Which solvable potential comes closest to a Coulomb-plus-logarithmic potential for bottom–charm mesons?

In the continuum in three dimensions, H = −0.4∇² + V(r), in GeV and GeV⁻¹, for a reduced mass of 1.25, with V(r) = −0.1/r + 0.6 ln r. With n radial nodes, bound the levels (n = 0, ℓ = 0), (n = 1, ℓ = 0), (n = 0, ℓ = 2) and (n = 1, ℓ = 1) by pointwise comparison with solvable potentials. Errors, in brackets, are relative to the kinetic energy.

Bounds are rounded outwards (lower ones down, upper ones up). Errors and the gap come from the printed numbers.

Let U be V plus the centrifugal term. If U − W ≥ c everywhere, min–max puts each level above c plus W's level, and U − W ≤ c puts it below. Each c is proved in interval arithmetic, for rounded parameters. Only some of the forms tried are listed. On each side the last is the best, leaving aside any that barely improves on a simpler one. Errors are measured from the middle of the node count's interval.

For n = 0, ℓ = 0, U = −0.1/r + 0.6 ln r, and a validated node count gives 0.4171 < E < 0.4172, with a kinetic energy near 0.346.
- The Coulomb form, W = 0.4[s(s − 1)/r² − b/r], has the level 0.4[−b²/(2n + 2s)²]. With s = 1 and b = 1.86: W = −0.744/r and U − W ≥ 0.6424, tightest at r ≈ 1.1. Adding 0.4[−(1.86/2)²] ≈ −0.3460 gives E ≥ 0.296 (35%).
- The Pöschl–Teller form, W = 0.4[α²s(s − 1)/sinh²(αr) − α²b(b + 1) sech²(αr)], has the level 0.4[−α²(b − s − 2n)²] if b > s + 2n. With α = 0.77, s = 0.83 and b = 1.72: W = −0.033463276/sinh²(0.77r) − 1.109529344 sech²(0.77r) and U − W ≥ 0.5515, tightest at r ≈ 0.42 and 1.7. Adding 0.4[−(0.77·0.89)²] ≈ −0.1879 gives E ≥ 0.363 (16%).
- From below, the search found no gain from moving s away from 1 in the Coulomb form.
- The oscillator form, W = 0.4[s(s − 1)/r² + b²r²], has the level 0.4[b(4n + 2s + 1)]. With s = 1 and b = 0.556: W = 0.1236544r² and U − W ≤ −0.0967, tightest at r ≈ 1.6. Adding 0.4[0.556·3] ≈ 0.6672 gives E ≤ 0.571 (44%).
- The trigonometric Rosen–Morse form, W = 0.4[s(s − 1)α²/sin²(αr) − bα cot(αr)], has the level 0.4[−b²/(2n + 2s)² + α²(n + s)²] inside a wall at π/α. With α = 0.61, s = 1.22 and b = 2.01: W = 0.039948656/sin²(0.61r) − 0.49044 cot(0.61r) and U − W ≤ 0.5004, tightest at r ≈ 0.50 and 2.1. Adding 0.4[0.7442² − (2.01/2.44)²] ≈ −0.0499 gives E ≤ 0.451 (9.8%).
- From above, the search found no gain from moving s away from 1 in the oscillator form.
The gap is 25%. This is how far the two best curves lie from U:
r | 0.34 | 0.75 | 1.4 | 2.3 | 3.4
probability inside r | 2% | 15% | 50% | 86% | 98%
Pöschl–Teller, below | 0.021 | 0.041 | 0.012 | 0.030 | 0.177
trigonometric Rosen–Morse, above | 0.053 | 0.015 | 0.013 | 0.002 | 0.118

For n = 1, ℓ = 0, U = −0.1/r + 0.6 ln r, and a validated node count gives 0.9428 < E < 0.9429, with a kinetic energy near 0.322.
- Coulomb, with s = 1 and b = 3.59: W = −1.436/r and U − W ≥ 1.0803, tightest at r ≈ 2.2. Adding 0.4[−(3.59/4)²] ≈ −0.3222 gives E ≥ 0.758 (57%).
- Pöschl–Teller, with α = 0.42, s = 0.77 and b = 3.97: W = −0.012496176/sinh²(0.42r) − 1.392212304 sech²(0.42r) and U − W ≥ 0.9876, tightest at r ≈ 0.44 and 3.8. Adding 0.4[−(0.42·1.2)²] ≈ −0.10161 gives E ≥ 0.885 (18%).
- Oscillator, with s = 1 and b = 0.225: W = 0.02025r² and U − W ≤ 0.483, tightest at r ≈ 3.9. Adding 0.4[0.225·7] ≈ 0.6300 gives E ≤ 1.113 (53%).
- Trigonometric Rosen–Morse, with α = 0.34, s = 1.43 and b = 3.09: W = 0.028432976/sin²(0.34r) − 0.42024 cot(0.34r) and U − W ≤ 0.8692, tightest at r ≈ 0.63 and 4.4. Adding 0.4[0.8262² − (3.09/4.86)²] ≈ 0.1113 gives E ≤ 0.981 (12%).

For n = 0, ℓ = 2, U = −0.1/r + 0.6 ln r + 2.4/r², and a validated node count gives 1.05739 < E < 1.05740, with a kinetic energy near 0.315.
- Coulomb, with s = 3 and b = 5.34: W = 2.4/r² − 2.136/r and U − W ≥ 1.333, tightest at r ≈ 3.4. Adding 0.4[−(5.34/6)²] ≈ −0.3168 gives E ≥ 1.016 (13%).
- Pöschl–Teller, with α = 0.22, s = 2.51 and b = 6.09: W = 0.073376336/sinh²(0.22r) − 0.835928016 sech²(0.22r) and U − W ≥ 1.30037, tightest at r ≈ 2.3 and 4.7. Adding 0.4[−(0.22·3.58)²] ≈ −0.24813 gives E ≥ 1.0522 (1.6%).
- Oscillator, with s = 3 and b = 0.225: W = 2.4/r² + 0.02025r² and U − W ≤ 0.483, tightest at r ≈ 3.9. Adding 0.4[0.225·7] ≈ 0.6300 gives E ≤ 1.113 (18%).
- Trigonometric Rosen–Morse, with α = 0.2, s = 3.62 and b = 6.24: W = 0.1517504/sin²(0.2r) − 0.4992 cot(0.2r) and U − W ≤ 1.1479, tightest at r ≈ 2.3 and 4.9. Adding 0.4[0.724² − (6.24/7.24)²] ≈ −0.08746 gives E ≤ 1.0605 (0.99%).

For n = 1, ℓ = 1, U = −0.1/r + 0.6 ln r + 0.8/r², and a validated node count gives 1.1401 < E < 1.1402, with a kinetic energy near 0.315.
- Coulomb, with s = 2 and b = 5.33: W = 0.8/r² − 2.132/r and U − W ≥ 1.3319, tightest at r ≈ 3.4. Adding 0.4[−(5.33/6)²] ≈ −0.3157 gives E ≥ 1.016 (39%).
- Pöschl–Teller, with α = 0.24, s = 1.59 and b = 6.23: W = 0.021613824/sinh²(0.24r) − 1.037788416 sech²(0.24r) and U − W ≥ 1.2818, tightest at r ≈ 1.3 and 5.5. Adding 0.4[−(0.24·2.64)²] ≈ −0.1606 gives E ≥ 1.121 (6.1%).
- Oscillator, with s = 2 and b = 0.173: W = 0.8/r² + 0.0119716r² and U − W ≤ 0.6466, tightest at r ≈ 5.1. Adding 0.4[0.173·9] ≈ 0.6228 gives E ≤ 1.270 (41%).
- Trigonometric Rosen–Morse, with α = 0.22, s = 2.6 and b = 5.24: W = 0.0805376/sin²(0.22r) − 0.46112 cot(0.22r) and U − W ≤ 1.1134, tightest at r ≈ 5.7. Adding 0.4[0.792² − (5.24/7.2)²] ≈ 0.0390 gives E ≤ 1.153 (4.1%).

By these comparisons, the step from (n = 1, ℓ = 0) up to (n = 0, ℓ = 2) is between 0.07 and 0.18, which proves their order.